One electron in LiH₃⁵⁺, with neighbouring nuclei 0.8 bohr apart

Nuclei of charges 3, 1, 1 and 1 are fixed at the corners of a regular tetrahedron of edge 0.8 bohr. In atomic units and in the continuum, an electron has h = −∇²/2 − Σ Zₖ/rₖ. Bound its lowest level E.

Final and intermediate bounds are rounded outwards (lower ones down, upper ones up), with their coefficients and those of P rounded in the safe direction. Gaps come from the printed bounds.

1. The united atom. With kinetic shares 1/2, 1/6, 1/6, 1/6, h is an average of atoms of charge 6, so E ≥ −6²/2 = −18.

2. One function on each nucleus. With K = (κ² − ∇²)/2, each 1/rₖ is K/κ on e^(−κrₖ) and at most K/(2κ) on its K-orthogonal complement (Coulomb Sturmians). In K's inner product their normalized overlap is S = (1 + κd)e^(−κd) at distance d. So h's nth level is at least −κ²/2 if Σ Zₖ + λₙ ≤ 2κ, where λₙ is the nth largest eigenvalue of SₖₗZₗ.
At κ = 4.55, S is at most 0.1219 (d = 0.8), and λ₁ is at most the largest row sum with the weights 1, 0.2, 0.2, 0.2:
nucleus 1: 3 + 0.6·0.1219 ≤ 3.074
nuclei 2, 3 and 4: 1 + (3.4·0.1219)/0.2 ≤ 3.073
As 6 + 3.074 ≤ 2·4.55, E ≥ −4.55²/2 ≥ −10.352.

3. Sharing between pairs of nuclei. Take a charge 1 from each end of 1–2, 1–3, 1–4, and share the kinetic energy in proportion to charge. That makes h an average of diatomics h′ with charges 3 and 3. Let R be a diatomic's length, and r₁ and r₂ the distances to its ends. Put ξ = (r₁ + r₂)/R, η = (r₂ − r₁)/R, x = η² and ψ = (ξ + c)^σ·e^(−pξ)P(x), with σ = 6R/(2p) − 1. Then h′ψ/ψ + 2p²/R² = (GP/P − f)/(2r₁r₂), where y = 1/(ξ + c),
f = σ[2pc + σ + 1 − 2(p(c² − 1) + cσ)y + (σ − 1)(c² − 1)y²] and GP = (1 − x)(p²P − 2P′ − 4xP″) + 4xP′.
By Barta's inequality, P > 0 and GP ≥ P·max f prove that h′ is at least −2p²/R². P comes from the power series, and a polynomial is nonnegative on [0, 1] if its coefficients' running sums are.
R = 0.8, p = 1.72: σ = 4.8/3.44 − 1 ≈ 0.39535, and c = 0.9 gives f ≤ 1.776 − 0.022y + 0.046y² ≤ 1.778 for 0 < y ≤ 1/1.9. P = 1 + 0.59x + 0.1x² has GP − 1.778P = 0.0004 + 0.078036x + 0.372584x² − 0.29584x³, with running sums 0.0004, 0.078436, 0.45102, 0.15518. So h′ ≥ −2·1.72²/0.8² ≥ −9.245.
Hence E ≥ −9.245.

4. A ball around each nucleus. For any vector field F, −∇² ≥ div F − F². Take F outward, of size Z(1 − x²) with x = r/a, in disjoint balls of radius a, and zero outside. In a ball that leaves the potential −W, with W ≤ Z²(1 − x²)²/2 + 2Zx/a + Σ Zₖ/(dₖ − ax), summed over the other nuclei at distances dₖ. That sum is convex, so it lies below its chord. The resulting quartic is convex for x ≥ 0.6, and below that x² − x⁴/2 ≥ 0.82x². Outside the balls the attraction is harmonic, so it peaks on a surface, where it's below W. Hence E ≥ −max W.
Nucleus 1, a = 0.48: the chord runs from 3/0.8 = 3.75 to 3/0.32 = 9.375, so
W ≤ 8.25 + 18.13x − 9x² + 9x⁴/2 ≤ max(8.25 + 0.6·18.13 − 0.36·7.38, 21.88) = 21.88.
Nuclei 2, 3 and 4, a = 0.32: the chord runs from 5/0.8 = 6.25 to 5/0.48 ≤ 10.42, so
W ≤ 6.75 + 10.42x − x² + x⁴/2 ≤ max(6.75 + 0.6·10.42 − 0.36·0.82, 16.67) = 16.67.
So E ≥ −21.88.

5. A trial state. Put e^(−s) at nucleus 1, with s = 3.1r. Its kinetic energy is (1/2)·3.1², and its potential is 3.1·v(s), with v = 1/s − (1/s + 1)e^(−2s).
Charge 3 at the centre: v = 1.
Charge 3 at distance 0.8: s = 2.48 and v ≥ 0.39338.
So E ≤ (1/2)·3.1² − 3.1·(3 + 3·0.39338) ≤ −8.153.

Result: −9.245 ≤ E ≤ −8.153. Relative to the trial state's total binding, 8.153, the gaps are 121% (united atom), 27.0% (Sturmians), 13.4% (pairs of nuclei) and 168% (balls). A Gaussian basis gives −8.417 (uncertified), 0.828 above the lower bound and 0.264 below the upper. The nuclei repel by 12/0.8 = 15, so the total is at least 5.755, above the −9/2 of separated nuclei.

Second case. Nuclei of charges 3, 1, 1 and 1 are fixed at the corners of a regular tetrahedron of edge 1.65 bohr.

1. The united atom. As in the last case.

2. One function on each nucleus.
At κ = 4.51, S is at most 0.0050 (d = 1.65), and λ₁ is at most the largest row sum with the weights 1, 0.01, 0.01, 0.01:
nucleus 1: 3 + 0.03·0.0050 ≤ 3.001
nuclei 2, 3 and 4: 1 + (3.02·0.0050)/0.01 = 2.51
As 6 + 3.001 ≤ 2·4.51, E ≥ −4.51²/2 ≥ −10.171.

3. A ball around each nucleus.
Nucleus 1, a = 0.99: the chord runs from 3/1.65 ≤ 1.819 to 3/0.66 ≤ 4.546, so
W ≤ 6.319 + 8.788x − 9x² + 9x⁴/2 ≤ max(6.319 + 8.788²/(4·7.38), 10.607) = 10.607.
Nuclei 2, 3 and 4, a = 0.66: the chord runs from 5/1.65 ≤ 3.031 to 5/0.99 ≤ 5.051, so
W ≤ 3.531 + 5.051x − x² + x⁴/2 ≤ max(3.531 + 0.6·5.051 − 0.36·0.82, 8.082) = 8.082.
So E ≥ −10.607.

4. A trial state. Put e^(−s) at nucleus 1, with s = 3r. Its kinetic energy is (1/2)·3², and its potential is 3·v(s), with v = 1/s − (1/s + 1)e^(−2s).
Charge 3 at the centre: v = 1.
Charge 3 at distance 1.65: s = 4.95 and v ≥ 0.20195.
So E ≤ (1/2)·3² − 3·(3 + 3·0.20195) ≤ −6.317.

Result: −10.171 ≤ E ≤ −6.317. Relative to the trial state's total binding, 6.317, the gaps are 185% (united atom), 61.0% (Sturmians) and 67.9% (balls). The nuclei repel by 12/1.65 ≥ 7.272, so the total is at least −2.899, above the −9/2 of separated nuclei.

Third case. Nuclei of charges 3, 1, 1 and 1 are fixed at the corners of a regular tetrahedron of edge 2 bohr.

1. The united atom. As in the last case.

2. A ball around each nucleus.
Nucleus 1, a = 1.2: the chord runs from 3/2 = 1.5 to 3/0.8 = 3.75, so
W ≤ 6 + 7.25x − 9x² + 9x⁴/2 ≤ max(6 + 7.25²/(4·7.38), 8.75) = 8.75.
Nuclei 2, 3 and 4, a = 0.8: the chord runs from 5/2 = 2.5 to 5/1.2 ≤ 4.167, so
W ≤ 3 + 4.167x − x² + x⁴/2 ≤ max(3 + 0.6·4.167 − 0.36·0.82, 6.667) = 6.667.
So E ≥ −8.75.

3. A trial state. Put e^(−s) at nucleus 1, with s = 3r. Its kinetic energy is (1/2)·3², and its potential is 3·v(s), with v = 1/s − (1/s + 1)e^(−2s).
Charge 3 at the centre: v = 1.
Charge 3 at distance 2: s = 6 and v ≥ 0.16665.
So E ≤ (1/2)·3² − 3·(3 + 3·0.16665) ≤ −5.999.

Result: −8.75 ≤ E ≤ −5.999. Relative to the trial state's total binding, 5.999, the gaps are 200% (united atom) and 45.9% (balls). The nuclei repel by 12/2 = 6, so the total is at least −2.75, above the −9/2 of separated nuclei.